Proving the ground-state spin of a seven-site cluster with 14 bonds as a hopping varies

The seven sites have one orbital each, and the 14 bonds are 1–2–…–7, 1–4, 1–6, 2–5, 2–7, 3–6, 3–7, 4–7 and 5–7. The Hamiltonian is H = −t Σ hᵢⱼ + Σ εᵢnᵢ + U Σ nᵢ↑nᵢ↓, where hᵢⱼ = Σσ (c†ᵢσ cⱼσ + h.c.) hops along a bond. Here t = 1 and U = 8, so energies are in units of t. The site energy εᵢ is 3 on site 1, and 0 elsewhere.

Let H(λ) be this Hamiltonian with the hopping on 2–3, 2–5, 3–4, 3–6, 4–5 and 5–6 multiplied by λ. E(S) is the finite model's lowest energy with seven electrons and total spin S. Which spin is lowest at each point of 0.2 ≤ λ ≤ 0.8?

Lower bounds are rounded down, intervals where the spin is proved are rounded inwards, and those that contain a crossing outwards. Percentages come from the printed intervals.

Values on a grid prove nothing in between, but each E is a minimum of functions linear in λ, and so is concave. It therefore lies above the chord through any two lower bounds, between their points, and below the straight line ⟨H(λ)⟩ of any one trial state, whose slope is that state's hopping energy on the scaled bonds per unit λ. The lower bounds below come from verified Cholesky factorizations (the numbers of multiplets are 784 for S = 1/2 and 392 for S = 3/2; 0.8 s in all), and the lines from the lowest state at each point, rounded upwards.

λ | E(1/2) ≥ | line above E(1/2) | E(3/2) ≥ | line above E(3/2) | other spins ≥
0.2 | 0.8397 | 0.8961 − 0.2813λ | 0.6813 | 0.6899 − 0.0423λ | 1.3750
0.5 | 0.6701 | 1.1013 − 0.8621λ | 0.6404 | 0.7637 − 0.2464λ | 1.2988
0.55 | 0.6244 | 1.1571 − 0.9684λ | 0.6269 | 0.789 − 0.2945λ | 1.2757
0.8 | 0.3077 | 1.6044 − 1.6206λ | 0.5049 | 1.157 − 0.8149λ | 1.0572

The lines above E(3/2) from λ = 0.2 and 0.5 meet at λ ≈ 0.3616, at a height of 0.6746. The nearest rival chord, under E(1/2), is at 0.7483 there and clears both ends too, so S = 3/2 on that whole interval. Between λ = 0.5 and 0.55, the chord under E(1/2) minus the line 0.7637 − 0.2464λ above E(3/2) goes from 0.0296 to −0.00378, which gives S = 3/2 from 0.5 up to 0.544. Between λ = 0.55 and 0.5, the chord under E(3/2) minus the line 1.1571 − 0.9684λ above E(1/2) goes from 0.00242 to −0.0325, which gives S = 1/2 from 0.55 down to 0.5466. The points were chosen one at a time, each near the middle of a long stretch that was still open. Using every interval's chords and the lines from its two ends, they decide this much:

point added | proved | share of the range left open
0.2 and 0.8 | S = 3/2 on (0.2, 0.387); S = 1/2 on (0.652, 0.8) | 44%
0.5 | S = 3/2 on (0.2, 0.53); S = 1/2 on (0.573, 0.8) | 7.2%
0.55 | S = 3/2 on (0.2, 0.5457); S = 1/2 on (0.5466, 0.8) | 0.15%

The quartet and the doublet cross somewhere in 0.5457 ≤ λ ≤ 0.5466. At λ = 0.55 their lines' slopes are −0.2945 and −0.9684, so raising λ favours the doublet.